Exactly solvable pieces for the SU(4) Heisenberg model on the kisrhombille lattice, J = (1, 2/3, 1/2)

SU(4) spins, each with four colours, sit on the infinite kisrhombille lattice (the dual of the tiling 4.6.12). Its 2D cell has six sites (A, B1, B2, C1 to C3), and B1(−1,0) is B1 shifted by (−1,0) cells. Each cell's 18 bonds form three symmetry classes:
class 1, J₁ = 1: A–B1, A–B1(−1,0), A–B1(−1,1), A–B2, A–B2(0,1), A–B2(−1,1) (making a connected net)
class 2, J₂ = 2/3: B1–C1, B1–C2, B1–C3(1,0), B2–C1, B2–C2(0,−1), B2–C3 (making a connected net)
class 3, J₃ = 1/2: A–C1, A–C1(−1,1), A–C2, A–C2(−1,0), A–C3, A–C3(0,1) (making a connected net)
H = Σ J Pᵢⱼ counts each bond once, and Pᵢⱼ swaps two sites' colours. Bound the ground-state energy per site, e.

Decimal bounds are rounded outwards (lower ones down, upper ones up). Gaps and percentages come from the printed numbers.

Let pₖ be the mean of ⟨P⟩ over class k. The classes have 1, 1 and 1 bonds per site, so e = p₁ + (2/3)p₂ + (1/2)p₃. An operator inequality on a small piece, averaged over its symmetry copies, constrains p₁, p₂ and p₃ in any state. Minimizing e under such constraints gives a lower bound. A piece's sites are numbered as listed. The sum C of all swaps within a set equals Σ (column − row) over the boxes of its Young diagram, which has at most four rows, and subsets' diagrams combine by the Littlewood–Richardson rule. Diagrams are given by row lengths, in the order of the C terms.

Single bonds allow −1 ≤ p₁, p₂, p₃ ≤ 1, so e ≥ −13/6, with the optimum p = (−1, −1, −1).

Stars.
(a) On the six-arm star {A, C1, C2, C3, C2(−1,0), C3(0,1), C1(−1,1)}, P₁₂+P₁₃+P₁₄+P₁₅+P₁₆+P₁₇ = C(1…7) − C(2…7) has minimum −3, at [2³,1] [2³] (C = −6, −3), [3,2,1,1] [3,2,1] (C = −3, 0) and [4,1³] [4,1,1] (C = 0, 3), and next −2. Its six bonds of class 3 give 6p₃ ≥ −3, which the last optimum's −6 violates.
(b) The six-arm star {B1, A, C1, C2, A(1,0), C3(1,0), A(1,−1)} has the levels of (a). Its bonds 1–2, 1–5, 1–7 (class 1) and 1–3, 1–4, 1–6 (class 2) give 3p₁ + 3p₂ ≥ −3, which the last optimum's −6 violates.
(c) On the twelve-arm star {A, B1, B2, C1, C2, C3, B1(−1,0), B2(0,1), C2(−1,0), C3(0,1), B1(−1,1), B2(−1,1), C1(−1,1)}, P₁₂+P₁₃+P₁₄+P₁₅+P₁₆+P₁₇+P₁₈+P₁₉+P₁,₁₀+P₁,₁₁+P₁,₁₂+P₁,₁₃ = C(1…13) − C(2…13) has minimum −3, at [4³,1] [4³] (C = 3, 6), [5,4,3,1] [5,4,3] (C = 6, 9), [5,5,2,1] [5,5,2] (C = 9, 12) and others, and next −2. Its six class-1 and six class-3 bonds give 6p₁ + 6p₃ ≥ −3, which the last optimum's −12 violates.
By (a), (b) and (c), e = (1/36)(6p₃) + (2/9)(3p₁ + 3p₂) + (1/18)(6p₁ + 6p₃) ≥ −1/12 − 2/3 − 1/6 = −11/12, now at p = (0, −1, −1/2).

Simplices gain nothing, as p = (0, −1, −1/2) still satisfies the one inequality kept for these pieces: p₁ + p₂ + p₃ ≥ −3, from equal weights on the triangle {A, B2, C1}.

Complete multipartite pieces.
(d) On the square pyramid {C2, A, A(1,0), B1, B2(0,1)}, P₁₂+P₁₃+P₁₄+P₁₅+P₂₄+P₂₅+P₃₄+P₃₅ = C(1…5) − C(4,5) − C(2,3) has minimum −5, at [2,1³] [2] [1,1] (C = −5, 1, −1), up to swapping like groups of sites, and next −4, at [2,2,1] [2] [2] (C = −2, 1, 1). Its bonds 2–4, 2–5, 3–4, 3–5 (class 1), 1–4, 1–5 (class 2) and 1–2, 1–3 (class 3) give 4p₁ + 2p₂ + 2p₃ ≥ −5, which the last optimum's −3 satisfies.
They gain nothing, as p = (0, −1, −1/2) still satisfies all 7 inequalities kept for these pieces. The others aren't listed here.

Pieces with weighted inner bonds.
(e) On the braced square {C1, A, B1, B2}, 3(P₁₂+P₁₃+P₁₄) − (P₂₃+P₂₄) = 3C(1…4) − 4C(2…4) + C(3,4) has minimum −7, at [1⁴] [1³] [1,1] (C = −6, −3, −1) and [2,1,1] [2,1] [1,1] (C = −2, 0, −1), and next −5, for example at [2,1,1] [2,1] [2] (C = −2, 0, 1). Its bonds 2–3, 2–4 (class 1), 1–3, 1–4 (class 2) and 1–2 (class 3), counted with their weights, give −2p₁ + 6p₂ + 3p₃ ≥ −7, which the last optimum's −15/2 violates.
By (b), (c) and (e), e = (19/99)(3p₁ + 3p₂) + (5/66)(6p₁ + 6p₃) + (1/66)(−2p₁ + 6p₂ + 3p₃) ≥ −19/33 − 5/22 − 7/66 = −10/11, now at p = (−1/22, −21/22, −5/11).

Trial states give upper bounds.
A group of n sites, antisymmetrized in n colours, has P = −1 inside. Between groups of n and m sites with s colours in common, ⟨P⟩ = s/(nm).
Colour {A, C3(0,1), B1(−1,1)} with 1,2,3, {B1, C2, C3(1,0)} with 1,2,4, {B2, C1, C2(0,−1)} with 2,3,4 and {A(0,1), B2(0,1), C1(0,1)} with 1,3,4, and repeat by (1,0) and (1,−2). Then p₁ = (2 × (−1) + 10 × 2/9)/12 = 1/54, p₂ = (6 × (−1) + 6 × 2/9)/12 = −7/18 and p₃ = (2 × (−1) + 10 × 2/9)/12 = 1/54, so e ≤ −25/108 < −0.2314.
Colour {A, C3(0,1), B1(−1,1), C1(−1,1)} with 1,2,3,4, {B1, A(1,0), B2(1,0), C3(1,0)} with 1,2,3,4, {B2, C1, C3, C2(0,−1)} with 1,2,3,4, {C2} with 1, {A(0,1), B1(0,1), B2(0,1), C1(0,1)} with 1,2,3,4 and {C2(0,1)} with 1, and repeat by (1,1) and (1,−2). Then p₁ = (5 × (−1) + 13 × 1/4)/18 = −7/72, p₂ = (9 × (−1) + 9 × 1/4)/18 = −3/8 and p₃ = (4 × (−1) + 14 × 1/4)/18 = −1/36, so e ≤ −13/36 < −0.3611.
Random colours have e = 13/24, and the second state gains 65/72 on that.

Each row keeps the pieces above it, except in the last column. Gaps run from the exact fractions above to the −13/36 of the second state, relative to that gain.
pieces added | inequalities kept for these pieces (the strongest for each left side) | e ≥ | gap | e ≥ from these and single bonds
single bonds | 6 | −2.1667 | 200% | −2.1667
stars | 16 | −0.9167 | 62% | −0.9167
simplices | 1 | −0.9167 | 62% | −2.1667
complete multipartite pieces | 7 | −0.9167 | 62% | −1.4167
pieces with weighted inner bonds | 65 | −0.9091 | 61% | −1.4568
The last column also rests on:
  −p₁ + 2p₂ + 2p₃ ≥ −3, from weights 2 (1–2, 1–3) and −1 (2–3) on the triangle {C1, A, B1}
  8p₁ + 2p₂ + 2p₃ ≥ −7, from weights 2 (2–4, 2–5, 3–4, 3–5) and 1 (1–2, 1–3, 1–4, 1–5) on the square pyramid {C1, A, A(1,−1), B1, B2}
  for complete multipartite pieces, e = (1/6)p₂ + (1/4)(4p₁ + 2p₂ + 2p₃) ≥ −1/6 − 5/4 = −17/12
  for pieces with weighted inner bonds, e = (2/81)(−p₁ + 2p₂ + 2p₃) + (1/18)(−2p₁ + 6p₂ + 3p₃) + (23/162)(8p₁ + 2p₂ + 2p₃) ≥ −2/27 − 7/18 − 161/162 = −118/81
Of the inequalities kept in all rows together, 81 aren't printed above, as no bound in the table needs them.

So −0.9091 ≤ e ≤ −0.3611. The second state leaves slack 19/12 in (b), 9/4 in (c) and 175/36 in (e). Multiplied by 19/99, 5/66 and 1/66, that is 55.5%, 31.1% and 13.4% of the gap of 217/396. With e ≤ −13/36, single bonds and the lettered inequalities force p₁ ≤ 0.410; p₂ ≤ 0.584; p₃ ≥ −0.500.

Varying J₃ alone also uses:
  6p₁ ≥ −3, from equal weights on the six-arm star {A, B1, B2, B1(−1,0), B2(0,1), B1(−1,1), B2(−1,1)}
The bound is then a broken line:
J₃ | optimal p | e ≥
0 to 1/3 | (−1/2, −1/2, 0) | −5/6
1/3 to 14/9 | (−1/22, −21/22, −5/11) | −15/22 − (5/11)J₃
14/9 to 2 | (0, −11/12, −1/2) | −11/18 − (1/2)J₃